Blume–Emery–Griffiths model on the hyperkagome lattice, with J₁, J₂, K₁ and D

The infinite hyperkagome lattice has sites (1,−1,−1), (2,0,−1), (−1,1,−1), (1,0,0), (0,1,0), (−1,2,0), (−1,−1,1), (0,0,1), (2,2,1), (0,−1,2), (2,1,2), (1,2,2), repeated with periods (4,0,0), (0,4,0) and (0,0,4), with metric R² = x² + y² + z². Each site has a spin S = 0 or ±1, and H = Σ J SᵢSⱼ + Σ K Sᵢ²Sⱼ² + Σ D Sᵢ², counting each pair once, with couplings labelled by symmetry class.

class | R² | example | pairs per site
1 | 2 | (1,0,0) to (0,1,0) | 2
2 | 6 | (2,0,−1) to (0,1,0) | 2

Bound the ground-state energy per site, E₀, for (J₁, J₂, K₁, D) = (−3, 1, 1, 1), (10, 11, 9, −2), (−3, 1, 1, −1) and (−3, 1, 3, 3).

With spatial averages Q = ⟨S²⟩, C = ⟨SᵢSⱼ⟩ and X = ⟨Sᵢ²Sⱼ²⟩, the energy per site is E = 2J₁C₁ + 2J₂C₂ + 2K₁X₁ + DQ. An inequality that holds in every state of a small cluster can be averaged over all the cluster's symmetry images. That makes it a linear constraint on these moments in any configuration, periodic or not. Below, a, b, c, … are the values on a cluster's sites, in order, and brackets give the classes of their pairs. Each step adds a constraint that the last optimum violates, and minimizes E again. The steps were picked from a wider search, with the final certificate known.

For (−3, 1, 1, 1), E = Q − 6C₁ + 2C₂ + 2X₁. Term by term, E ≥ −8 at the moments (Q, C₁, C₂, X₁) = (0, 1, −1, 0).
On the pair a (1,0,0), b (0,1,0) [in class 1], the integer N = b−a has ⟨N⟩ = 0 and ⟨N²⟩ = 2Q − 2C₁, so N(N−1) ≥ 0 gives L₁ = Q − C₁ ≥ 0. It was −1 at the last optimum; now linear programming gives E ≥ −7 at (1, 1, −1, 0).
On the sites of L₁, −ab + a²b² ≥ 0 in all 3² states, so L₂ = −C₁ + X₁ ≥ 0. It was −1; now E ≥ −5 at (1, 1, −1, 1).
On the triangle a (2,0,−1), b (1,0,0), c (0,1,0) [ab, bc in class 1; ac in 2], (2b−a−c)(2b−a−c−1) ≥ 0 gives L₃ = 3Q − 4C₁ + C₂ ≥ 0. It was −2; now E ≥ −3 at (1, 1/2, −1, 1/2).
On the sites of L₁, −a² − b² + a²b² ≥ −1 in all 3² states, so L₄ = 1 − 2Q + X₁ ≥ 0. It was −1/2; now E ≥ −11/5 at (3/5, 1/5, −1, 1/5).
On (2,0,−1), (0,1,0) [in class 2], a² + ab ≥ 0 in all 3² states, so L₅ = Q + C₂ ≥ 0. It was −2/5; now E ≥ −2 at (2/3, 1/3, −2/3, 1/3).
On the sites of L₃, a² + b² − ab + ac − bc − a²b² ≥ 0 in all 3³ states, so L₆ = 2Q − 2C₁ + C₂ − X₁ ≥ 0. It was −1/3; now E ≥ −7/5 at (3/5, 1/5, −3/5, 1/5).
On the sites of L₃, a² + c² − ab + 2ac − bc ≥ 0 in all 3³ states, so L₇ = Q − C₁ + C₂ ≥ 0. It was −1/5; now E ≥ −4/3 at (2/3, 1/3, −1/3, 1/3).
The certificate is E + 4/3 = (7/3)L₂ + (4/3)L₄ + (5/3)L₆ + (1/3)L₇, in which no term is negative. From above, a search of periodic cells suggests S = 0 at (0,0,1), (1,−2,2), (1,2,2), (−1,1,3), (3,1,3), (0,0,5); S = −1 at (2,0,−1), (1,0,0), (0,1,0), (−1,2,0), (−2,2,1), (−1,3,1), (−2,1,2), (0,3,2), (1,3,3); otherwise S = +1, with periods (4,4,0), (4,0,4), (0,4,4) (24-site cell). Per cell SᵢSⱼ sums to 24 over 48 and 0 over 48 pairs, and the moments are (3/4, 1/2, 0, 1/2), so −4/3 ≤ E₀ ≤ −5/4. The gap, (1/3)·(1/4) = 1/12, comes from L₇ = 1/4. The search did not close it.
Relative to the ordering energy (a uniformly random configuration’s energy minus this one’s), 14/9 + 5/4 = 101/36, the gap went 241%, 205%, 134%, 62%, 34%, 27%, 5.3%, 3.0%, and dropping one constraint widens it to 21% (L₂), 27% (L₄), 18% (L₆) or 5.3% (L₇). The simpler choice of S = −1 everywhere has moments (1, 1, 1, 1), so the certificate's nonzero term is L₇ = 1, and it lies (1/3)·1 = 1/3 above the lower bound.

For (10, 11, 9, −2), E = −2Q + 20C₁ + 22C₂ + 18X₁. With L₁ to L₇, E ≥ −32 at (1/2, −1, −1/2, 0).
On the sites of L₁, ab + a²b² ≥ 0 in all 3² states, so L₈ = C₁ + X₁ ≥ 0. It was −1; now E ≥ −26 at (1, −1, −1, 1).
On the sites of L₃, a² + c² + ab + 2ac + bc ≥ 0 in all 3³ states, so L₉ = Q + C₁ + C₂ ≥ 0. It was −1; now E ≥ −12 at (1/2, 0, −1/2, 0).
On (1,0,0), (0,1,0), (0,0,1) [all pairs in class 1], −a² − b² − c² + a²b² + a²c² + b²c² ≥ −1 in all 3³ states, so L₁₀ = 1 − 3Q + 3X₁ ≥ 0. It was −1/2; now E ≥ −10 at (2/3, 0, −2/3, 1/3).
The certificate is E + 10 = 6L₄ + L₇ + 21L₉ + 4L₁₀. Take S = −1 at (0,1,0), (0,0,1), (2,1,2), (1,2,2); S = +1 at (3,2,0), (3,3,1), (2,0,3), (1,3,3); otherwise S = 0, with periods (4,0,0), (0,4,0), (0,0,4) (12-site cell). Per cell SᵢSⱼ sums to 0 over 24 and −16 over 24 pairs, which matches the optimum, so E₀ = −10.
Relative to the ordering energy, 20/3 + 10 = 50/3, the gap went 132%, 96%, 12%, 0, and dropping one constraint reopens it to 12% (L₄), 96% (L₉) or 12% (L₁₀). Dropping just L₇ costs nothing. For general couplings the multipliers are 2J₂ − 2K₁ − D on L₄, J₂ − J₁ on L₇, J₁ + J₂ on L₉ and (4K₁ + D − 2J₂)/3 on L₁₀. Varying K₁ alone, the proof holds for 6 ≤ K₁ ≤ 12. Below 6 the structure is beaten by S = −1 at (1,0,0), (3,2,0), (2,2,1), (3,3,1), (2,0,3), (1,3,3); otherwise S = +1, with periods (4,0,0), (0,4,0), (0,0,4) (12-site cell), with moments (1, 0, −1, 1). Above 12 it is beaten by S = −1 where 2x + y ≡ 2 mod 4; S = +1 for 3; otherwise S = 0 (12-site cell), with moments (1/3, 0, −1/3, 0).

For (−3, 1, 1, −1), E = −Q − 6C₁ + 2C₂ + 2X₁. With L₁ to L₁₀, E ≥ −3 at (1, 1, 1, 1).
The certificate is E + 3 = 2L₂ + 2L₄ + 2L₆ + (1 − Q). Take S = −1 everywhere. Per cell SᵢSⱼ sums to 24 over 24 and 24 over 24 pairs, which matches the optimum, so E₀ = −3.
Relative to the ordering energy, 2/9 + 3 = 29/9, dropping one constraint reopens the gap to 21% (L₄) or 21% (L₆). Dropping just L₂ costs nothing. As X₁ = 1 + L₄ − 2(1 − Q), and X₁ ≤ 1 always, any configuration within ε of E₀ has 1 − 2ε ≤ X₁ ≤ 1.

For (−3, 1, 3, 3), E = 3Q − 6C₁ + 2C₂ + 6X₁. With L₁ to L₁₀, E ≥ 0 at (0, 0, 0, 0).
The certificate is E = L₁ + 3L₂ + 2L₇ + 3X₁. Take S = 0 everywhere. Per cell SᵢSⱼ sums to 0 over 24 and 0 over 24 pairs, which matches the optimum, so E₀ = 0.
Relative to the ordering energy, 14/3, dropping one constraint reopens the gap to 12% (L₂). Dropping just L₁ or L₇ costs nothing. For general couplings the multipliers are D − 2J₂ on L₁, −2J₁ − D on L₂, 2J₂ on L₇ and 2J₁ + 2K₁ + D on X₁. Varying K₁ alone, the proof holds for K₁ ≥ 3/2.

The searches whose results were kept took 0.4 s.